When does the well e^(−r) + 10e^(−2r) first bind in the s wave? Pointwise and averaged bounds

Take H = −∇² − g v(r) (ħ = 1, mass ½) in the continuum in three dimensions, with v(r) = e^(−r) + 10e^(−2r). Bound states with ℓ = 0 appear at g = g₁, g₂, …. Write the radial function at zero energy as f/r, and bound g₁ by iterating from f₀ = 1 − e^(−r). Compare the start 1 − e^(−2r), and the case of v multiplied by e^(−r).

Bounds are rounded outwards (lower ones down, upper ones up), and Temple's parameter ρ is rounded down. Errors and gaps come from the printed numbers.

Let h = Gf be the bounded solution of −h″ = v f with h(0) = 0. G has a positive kernel and eigenvalues 1/gⱼ, so g₁ lies between the extremes of f/Gf for any positive f (Collatz–Wielandt). Put fₙ₊₁ = Gfₙ.

v f₀ = e^(−r) + 9e^(−2r) − 10e^(−3r)
f₁ = 77/36 − e^(−r) − 9e^(−2r)/4 + 10e^(−3r)/9
f₀/f₁ has an interior minimum just above 0.411 at r ≈ 0.67, and has its maximum 1/(77/36) = 36/77 ≈ 0.46753 at r = ∞.
v f₁ = 77e^(−r)/36 + 367e^(−2r)/18 − 49e^(−3r)/4 − 385e^(−4r)/18 + 100e^(−5r)/9
f₂ = 1435/288 − 77e^(−r)/36 − 367e^(−2r)/72 + 49e^(−3r)/36 + 385e^(−4r)/288 − 4e^(−5r)/9
f₁/f₂ has an interior minimum just above 0.4217 at r ≈ 0.44, and has its maximum (77/36)/(1435/288) = 88/205 ≈ 0.42927 at r = ∞.
v f₂ = 1435e^(−r)/288 + 763e^(−2r)/16 − 1907e^(−3r)/72 − 893e^(−4r)/18 + 1435e^(−5r)/96 + 1861e^(−6r)/144 − 40e^(−7r)/9
f₃ = 2482397/211680 − 1435e^(−r)/288 − 763e^(−2r)/64 + 1907e^(−3r)/648 + 893e^(−4r)/288 − 287e^(−5r)/480 − 1861e^(−6r)/5184 + 40e^(−7r)/441
f₂/f₃ has its minimum, from the slopes, (41/8)/(36601/3024) = 15498/36601 ≈ 0.42343 at r = 0, and has its maximum (1435/288)/(2482397/211680) = 1054725/2482397 ≈ 0.42488 at r = ∞.

G is symmetric, so aᵢ₊ⱼ = ∫₀^∞ v fᵢ fⱼ dr depends only on i + j, and each aₖ/aₖ₊₁ is a Rayleigh quotient above g₁.
a₀ = 1 + 4 − 19/3 + 5/2 = 7/6 ≈ 1.166667
a₁ = 77/36 + 73/8 − 1175/108 − 329/144 + 13/2 − 50/27 = 1187/432 ≈ 2.747685, a₀/a₁ = 504/1187 ≈ 0.4245998
a₂ = 97949/15120 ≈ 6.478108, a₁/a₂ = 41545/97949 ≈ 0.4241493
a₃ ≈ 15.2754865, a₂/a₃ ≈ 0.4240852
a₄ = 73945721/2052864 ≈ 36.02076, a₃/a₄ ≈ 0.4240745

Temple's inequality needs a number ρ ≤ g₂. Here Tr G = ∫ r v dr = 7/2 = 3.5, so g₁ ≤ a₁/a₂ ≤ 0.4242 gives g₂ ≥ 1/(7/2 − 1/0.4242) ≥ 0.875. With ρ = 0.875, g₁ ≥ (ρaₖ₊₁ − aₖ)/(ρaₖ₊₂ − aₖ₊₁) if the numerator is positive, and k = 0 gives about 1.23756/2.92066. The row for fₙ gives the extremes of fₙ₋₁/fₙ, and then Temple's lower and Rayleigh's upper bound from the unrounded moments up to a₂ₙ, each pair with its relative gap.

iterate | least ratio | greatest | gap/g₁ | Temple | Rayleigh | gap/g₁
f₁ | 0.411 | 0.468 | 13% | 0.42372 | 0.424150 | 0.10%
f₂ | 0.4217 | 0.4293 | 1.8% | 0.4240644 | 0.4240746 | 0.0024%
f₃ | 0.42343 | 0.42489 | 0.34% | 0.42407179 | 0.424072158 | 0.000087%

A validated node count gives 0.4240720624 < g₁ < 0.4240720625, and g₂ ≈ 2.105. Measured from the middle of that interval, the last step divided the least ratio's error by 3.7 and Rayleigh's by 27. Knowing g₂ ≥ 2.1 would raise Temple's bound at f₂ to 0.42407180, and cut its error from 0.0018% to 0.000062%.

Starting instead from f₀ = 1 − e^(−2r):
v f₀ = e^(−r) + 10e^(−2r) − e^(−3r) − 10e^(−4r)
f₁ = 199/72 − e^(−r) − 5e^(−2r)/2 + e^(−3r)/9 + 5e^(−4r)/8
f₀/f₁ has its minimum 1/(199/72) = 72/199 ≈ 0.36181 at r = ∞, and has its maximum, from the slopes, 2/(19/6) = 12/19 ≈ 0.63158 at r = 0. Indeed f₀ − (72/199)f₁ = z(1 − z)(72 + 53z + 45z²)/199 ≥ 0, with z = e^(−r).
v f₁ = 199e^(−r)/72 + 959e^(−2r)/36 − 25e^(−3r)/2 − 224e^(−4r)/9 + 125e^(−5r)/72 + 25e^(−6r)/4
f₂ = 121/18 − 199e^(−r)/72 − 959e^(−2r)/144 + 25e^(−3r)/18 + 14e^(−4r)/9 − 5e^(−5r)/72 − 25e^(−6r)/144
f₁/f₂ has its minimum (199/72)/(121/18) = 199/484 ≈ 0.41116 at r = ∞, and has its maximum, from the slopes, (19/6)/(85/12) = 38/85 ≈ 0.44706 at r = 0. Indeed f₁ − (199/484)f₂ = z(1 − z)(9506 + 26107z − 5949z² − 6965z³ − 4975z⁴)/69696 ≥ 0, with z = e^(−r).
a₀ = 1 + 5 − 2/3 − 5 + 1/5 + 5/3 = 11/5 = 2.2
a₁ = 199/72 + 959/72 − 1099/216 − 1855/144 + 205/72 + 1121/216 − 125/504 − 25/32 = 30973/6048 ≈ 5.121197, a₀/a₁ = 66528/154865 ≈ 0.4295871
a₂ = 273197/22680 ≈ 12.04572, a₁/a₂ = 464595/1092788 ≈ 0.4251465
So a₁/a₂ gives g₁ ≤ 0.4252, an error of 0.27% instead of 0.018%, and f₁/f₂ lies between 0.411 and 0.448, a gap of 8.7% instead of 1.8%.

For v multiplied by e^(−r), from f₀ = 1 − e^(−r):
v f₀ = e^(−2r) + 9e^(−3r) − 10e^(−4r)
f₁ = 5/8 − e^(−2r)/4 − e^(−3r) + 5e^(−4r)/8
f₀/f₁ has an interior minimum just above 0.95 at r ≈ 0.21, and has its maximum 1/(5/8) = 8/5 = 1.6 at r = ∞.
v f₁ = 5e^(−2r)/8 + 25e^(−3r)/4 − e^(−4r)/4 − 7e^(−5r)/2 − 75e^(−6r)/8 + 25e^(−7r)/4
f₂ = 396691/705600 − 5e^(−2r)/32 − 25e^(−3r)/36 + e^(−4r)/64 + 7e^(−5r)/50 + 25e^(−6r)/96 − 25e^(−7r)/196
f₁/f₂ has its minimum, from the slopes, 1/(1619/1680) = 1680/1619 ≈ 1.0377 at r = 0, and has its maximum (5/8)/(396691/705600) = 441000/396691 ≈ 1.1117 at r = ∞. Indeed f₁ − (1680/1619)f₂ = (1 − z)³(56593 + 169779z + 220068z² − 172500z³ − 180000z⁴)/1359960 ≥ 0, with z = e^(−r).
a₀ = 1/2 + 8/3 − 19/4 + 2 = 5/12 ≈ 0.4166667
a₁ = 5/16 + 15/8 − 13/8 − 13/20 − 47/48 + 125/56 − 25/32 = 1291/3360 ≈ 0.3842262, a₀/a₁ = 1400/1291 ≈ 1.084431
a₂ = 3533/9856 ≈ 0.3584619, a₁/a₂ = 56804/52995 ≈ 1.071875
a₃ ≈ 0.3350485, a₂/a₃ ≈ 1.069880
a₄ ≈ 0.3132690, a₃/a₄ ≈ 1.069523
Tr G = 49/36 ≈ 1.3611 and g₁ ≤ a₁/a₂ ≤ 1.072 allow ρ = 2.33. Temple's quotient at f₂ is about 0.422201/0.394868, so the moments give 1.06922 ≤ g₁ ≤ 1.069524, while f₁/f₂ lies between 1.037 and 1.112. These gaps are 0.028% and 7.0% of the node count's g₁ ≈ 1.0694.